Replacing the long-range repulsion in a C₁₁H₁₁ radical with one hexagon by a short-range lower bound

The molecule is C₁₁H₁₁, with the SMILES [CH2]c1ccc(C=C)cc1C=C. Its 11 carbons, numbered in that order, have one π orbital each, and the 11 bonds are 1–2–…–7, 8–9–10–11, 2–9 and 5–8. The Hamiltonian is H = −t Σ hᵢⱼ + U Σ nᵢ↑nᵢ↓ + Σ Vᵢⱼ(nᵢ − 1)(nⱼ − 1), where hᵢⱼ = Σσ (c†ᵢσ cⱼσ + h.c.) hops along a bond. Here t = 2.4 eV and U = 11.26 eV. The geometry is idealized as flat, with bonds of 1.4 Å, regular rings, radial bonds from the rings and 120° angles in the chains; 8–5–6–7 and 2–9–10–11 are trans. The last sum has each pair of atoms once. At r Å apart, Vᵢⱼ is Ohno's form U/√(1 + (Ur/14.4)²) rounded to 0.01 eV, which at the shortest distances gives 7.59 eV at 1.40 Å, 5.25 eV at 2.425 Å and 4.68 eV at 2.80 Å.

E₀ is the lowest energy of this finite Pariser–Parr–Pople model with 11 π electrons. How much of the repulsion can a short-range model keep, while staying below it as an operator?

Bounds are rounded outwards (lower ones down, upper ones up), and the uniform repulsion W is rounded down. Errors come from the printed numbers.

Up to one-body terms the repulsion is ½Σᵢⱼ Vᵢⱼnᵢnⱼ, with Vᵢᵢ = U. Some of its rows are:
atom 1: 11.26, 7.59, 5.25, 3.67, 3.28, 2.51, 2.20, 3.67, 5.25, 4.68, 3.28
atom 2: 7.59, 11.26, 7.59, 5.25, 4.68, 3.28, 2.77, 5.25, 7.59, 5.25, 3.67
atom 3: 5.25, 7.59, 11.26, 7.59, 5.25, 3.67, 3.28, 4.68, 5.25, 3.67, 2.87
atom 4: 3.67, 5.25, 7.59, 11.26, 7.59, 5.25, 4.68, 5.25, 4.68, 3.28, 2.77
atom 5: 3.28, 4.68, 5.25, 7.59, 11.26, 7.59, 5.25, 7.59, 5.25, 3.67, 3.28
atom 6: 2.51, 3.28, 3.67, 5.25, 7.59, 11.26, 7.59, 5.25, 3.67, 2.87, 2.77

Put xᵢ = nᵢ − 1, so that Σxᵢ = 0; all eigenvalues below are on such neutral vectors. If V − W is positive semidefinite on them, dropping ½x·(V − W)x can only lower the energy. This is Onsager's argument, and it leaves the repulsion W and a one-body potential. The simpler model's ground state, tried in the full H, also gives an upper bound. A uniform on-site W can be as large as V's least eigenvalue, 1.658 eV, whose charge pattern is (0.14, −0.44, 0.29, −0.30, 0.39, −0.15, 0.07, −0.35, 0.49, −0.23, 0.10). With W = 1.65 eV, the dropped term's mean in H's numerical ground state is spread over V's eigenvectors as follows.

eigenvalue v | ⟨x²⟩ along it | ½(v − 1.65)⟨x²⟩
1.658 | 0.7912 | 0.003
2.169 | 0.6065 | 0.157
2.640 | 0.5968 | 0.295
3.452 | 0.5433 | 0.490
3.729 | 0.5310 | 0.552
5.023 | 0.3512 | 0.592
7.104 | 0.2034 | 0.555
8.890 | 0.1589 | 0.575
12.990 | 0.0940 | 0.533
17.627 | 0.0740 | 0.591

A small semidefinite program then chooses, for each of three ranges, a W that is positive semidefinite on neutral vectors and makes that mean nearly least, and V − W ⪰ 0 is checked exactly after rounding. The longest-ranged W is not shown. The table has each entry where some W isn't 0.

atom or pair | V | W on-site | W up to one bond
1 | 11.26 | 5.63 | 4.88
2 | 11.26 | 0.56 | 3.29
3 | 11.26 | 3.25 | 4.70
4 | 11.26 | 1.24 | 5.02
5 | 11.26 | 1.14 | 3.72
6 | 11.26 | 1.59 | 4.45
7 | 11.26 | 4.72 | 6.12
8 | 11.26 | 1.89 | 3.80
9 | 11.26 | 1.51 | 4.34
10 | 11.26 | 0.57 | 4.93
11 | 11.26 | 5.46 | 5.82
1–2 | 7.59 | 0 | 0.92
2–3 | 7.59 | 0 | 1.08
2–9 | 7.59 | 0 | 1.30
3–4 | 7.59 | 0 | 1.96
4–5 | 7.59 | 0 | 1.29
5–6 | 7.59 | 0 | 1.19
5–8 | 7.59 | 0 | 1.05
6–7 | 7.59 | 0 | 1.98
8–9 | 7.59 | 0 | 1.23
9–10 | 7.59 | 0 | 1.42
10–11 | 7.59 | 0 | 2.10

Each interacting model's energy is certified by Barta's inequality in Lieb's cone of spin-reflection-positive states, in about 2.0 s. The best determinant found gives −22.017 eV, which is 1.457 eV above the last row's upper bound. Errors are measured from that bound, as shares of this correlation energy.

W | largest eigenvalue of V − W | dropped term's mean in H's state | Σ⟨nᵢ↑nᵢ↓⟩ in the simpler model | E₀ ≥ | E₀ ≤ | lower bound's error
none (Hartree) | 17.63 | 7.603 | 2.69 | −32.798 | −21.424 | 640%
uniform on-site | 15.98 | 4.343 | 2.38 | −28.617 | −22.429 | 353%
on-site | 15.30 | 3.150 | 2.19 | −27.160 | −22.791 | 253%
up to one bond | 10.49 | 1.465 | 2.10 | −25.072 | −23.316 | 110%
up to two bonds | 8.23 | 0.688 | 2.03 | −24.216 | −23.411 | 51%
all of V | 0.00 | 0.000 | 1.98 | −23.475 | −23.474 | –

Cutting V off in the fluctuations x, while keeping the one-body potential, isn't safe. Taking U alone or U and the bonds' Vᵢⱼ as W leaves least eigenvalues of −9.60 and −10.88 eV in V − W, and gives energies of about −13.423 and −30.067 eV, the first of which is above E₀.